Bound states of a waveguide link with two leads

· · · · · · A · ↑ ·
· · B · · C D E F ·
· G H I J K · L M N
← O · · P · · · Q ·
· · · · R · · · · ·

A to R are unit squares. Each arrow continues its row or column to infinity. With hard walls, bound the eigenvalues λₙ of −∇² below the continuum.

Bounds are rounded outwards (lower ones down, upper ones up). Gaps and binding energies come from the printed numbers.

The leads are 1 wide, so the continuum's edge is π² = 9.869604. Hersch's method gives each shared border its own number p, and adds p∫ψ² over that border to the energy on one side and −p∫ψ² on the other, which changes nothing in total. Each piece then separates into intervals with these Robin coefficients at their ends (∞ at walls), and λ₁ is at least the lowest piece's level. The table gives each interval's two coefficients and its ground state, with rounded constants and coordinates measured within the piece, and adds up the exact levels, each rounded down.

piece | x ends: ground state | y ends: ground state | level ≥
A | (∞, ∞): sin(πx) | (−2.5, ∞): sinh(2.46(1−y)) | 9.86 − 6.08 = 3.78
B | (∞, ∞): sin(πx) | (−2.5, ∞): sinh(2.46(1−y)) | 9.86 − 6.08 = 3.78
C | (∞, −1.3): sinh(0.978x) | (1.3, ∞): sin(2.12(1−y)) | −0.96 + 4.49 = 3.53
D | (1.3, −1.4): cosh(1.41x + 1.6) | (∞, 2.5): sin(2.38y) | −1.98 + 5.66 = 3.68
E | (1.4, −0.3): sin(0.702x + 0.46) | (0.3, ∞): sin(1.74(1−y)) | 0.49 + 3.03 = 3.52
F | (0.3, ∞): sin(1.74(1−x)) | (−0.4, 2.5): sin(0.797(1−y) + 0.31) | 3.03 + 0.63 = 3.66
G | (∞, −1.4): sinh(1.14x) | (1.6, ∞): sin(2.20(1−y)) | −1.31 + 4.83 = 3.52
H | (1.4, −1.4): exp(1.4x) | (∞, 2.5): sin(2.38y) | −1.96 + 5.66 = 3.70
I | (1.4, −2.5): cosh(2.51x + 0.63) | (∞, ∞): sin(πy) | −6.30 + 9.86 = 3.56
J | (2.5, −1.5): sinh(1.46x + 0.67) | (2.5, ∞): sin(2.38(1−y)) | −2.13 + 5.66 = 3.53
K | (1.5, ∞): sin(2.17(1−x)) | (∞, −1.3): sinh(0.978y) | 4.72 − 0.96 = 3.76
L | (∞, −0.3): sin(1.35x) | (∞, −0.3): sin(1.35y) | 1.82 + 1.82 = 3.64
M | (0.3, 2.5): sin(1.31(1−x) + 0.48) | (2.5, 0.4): sin(1.36y + 0.50) | 1.72 + 1.84 = 3.56
N | (−2.5, ∞): sinh(2.46(1−x)) | (∞, ∞): sin(πy) | −6.08 + 9.86 = 3.78
O | (2.5, ∞): sin(2.38(1−x)) | (∞, −1.6): sinh(1.43y) | 5.66 − 2.04 = 3.62
P | (∞, ∞): sin(πx) | (2.5, −2.5): exp(2.5y) | 9.86 − 6.25 = 3.61
Q | (∞, ∞): sin(πx) | (∞, −2.5): sinh(2.46y) | 9.86 − 6.08 = 3.78
R | (∞, ∞): sin(πx) | (∞, −2.5): sinh(2.46y) | 9.86 − 6.08 = 3.78

The leads at F and O, with p = −2.5, have π² − 2.5² ≥ 3.61. So λ₁ ≥ 3.52.

Cutting off a lead 1.5 widths down with a Robin wall of coefficient κ leaves a tail that costs at least its threshold minus κ². So λₙ is at least the smaller of that and the cut region's n-th level, which finite elements bound by Lehmann–Goerisch. The same functions, with tails that decay at the rate κ, give upper bounds. Binding is the edge minus the upper bound.

n | κ | lower | upper | binding/edge | gap/binding
1 | 2.418 | 4.01971 | 4.01975 | 59.3% | 0.00068%
2 | 1.621 | 7.23922 | 7.23951 | 26.6% | 0.011%
3 | 1.526 | 7.53941 | 7.53980 | 23.6% | 0.017%
4 | 1.43 | 7.82209 | 7.82272 | 20.7% | 0.031%
5 | 1.141 | 8.56630 | 8.56691 | 13.2% | 0.047%
6 | 0.7443 | 9.31519 | 9.31537 | 5.62% | 0.032%
7 | 0.3112 | 9.77254 | 9.77266 | 0.98% | 0.12%

Neumann cuts at the arrows' tails leave level 8 at or above 10.55, so exactly seven levels lie below the edge. The maps give the trial probabilities in percent (uncertified), with the sign of ψ, or ± where both signs matter.

n = 1, with 1% in the leads:
 ·  ·  ·  ·  · <1  ·  ·  ·
 · <1  ·  · <1  1 22 23  ·
<1 <1 <1 <1 <1  · 19 32  1
<1  ·  · <1  ·  ·  ·  1  ·
 ·  ·  · <1  ·  ·  ·  ·  ·

n = 2, with under 1% in the leads:
  ·   ·   ·   ·   ·  +4   ·   ·   ·
  ·  <1   ·   · +15 +26  +6  <1   ·
 +1  +3  +3 +17 +13   ·  ±1  −5  −1
 <1   ·   ·  +4   ·   ·   ·  −1   ·
  ·   ·   ·  <1   ·   ·   ·   ·   ·

n = 3, with 1% in the leads:
  ·   ·   ·   ·   ·  −1   ·   ·   ·
  ·  +6   ·   ·  −1  −8  −4  <1   ·
+17 +36  +7  +5  <1   ·  <1  +4  +1
 +7   ·   ·  +1   ·   ·   ·  +1   ·
  ·   ·   ·  <1   ·   ·   ·   ·   ·

n = 4, with 1% in the leads:
  ·   ·   ·   ·   ·  −1   ·   ·   ·
  ·  −2   ·   ·  ±1  −7  −8  ±1   ·
 −7 −10  ±2 +27  +9   ·  ±1  +9  +2
 −3   ·   ·  +7   ·   ·   ·  +2   ·
  ·   ·   ·  <1   ·   ·   ·   ·   ·

n = 5, with 4% in the leads:
  ·   ·   ·   ·   ·  +3   ·   ·   ·
  ·  <1   ·   ·  +9 +14  −9 −11   ·
 +1  <1  −2  −7  ±1   ·  ±1 +24  +5
 +1   ·   ·  −2   ·   ·   ·  +6   ·
  ·   ·   ·  <1   ·   ·   ·   ·   ·

n = 6, with 26% in the leads:
  ·   ·   ·   ·   ·  <1   ·   ·   ·
  ·  −5   ·   ·  <1  −1  <1  +1   ·
+10 −16  −5  ±1  +1   ·  <1  <1  <1
+34   ·   ·  <1   ·   ·   ·  <1   ·
  ·   ·   ·  <1   ·   ·   ·   ·   ·

n = 7, with 43% in the leads:
  ·   ·   ·   ·   ·  <1   ·   ·   ·
  ·  <1   ·   ·  +7  ±2  −7 +20   ·
 <1  <1  −1  −2  +4   · −10  ±2  <1
 <1   ·   ·  −2   ·   ·   ·  <1   ·
  ·   ·   ·  <1   ·   ·   ·   ·   ·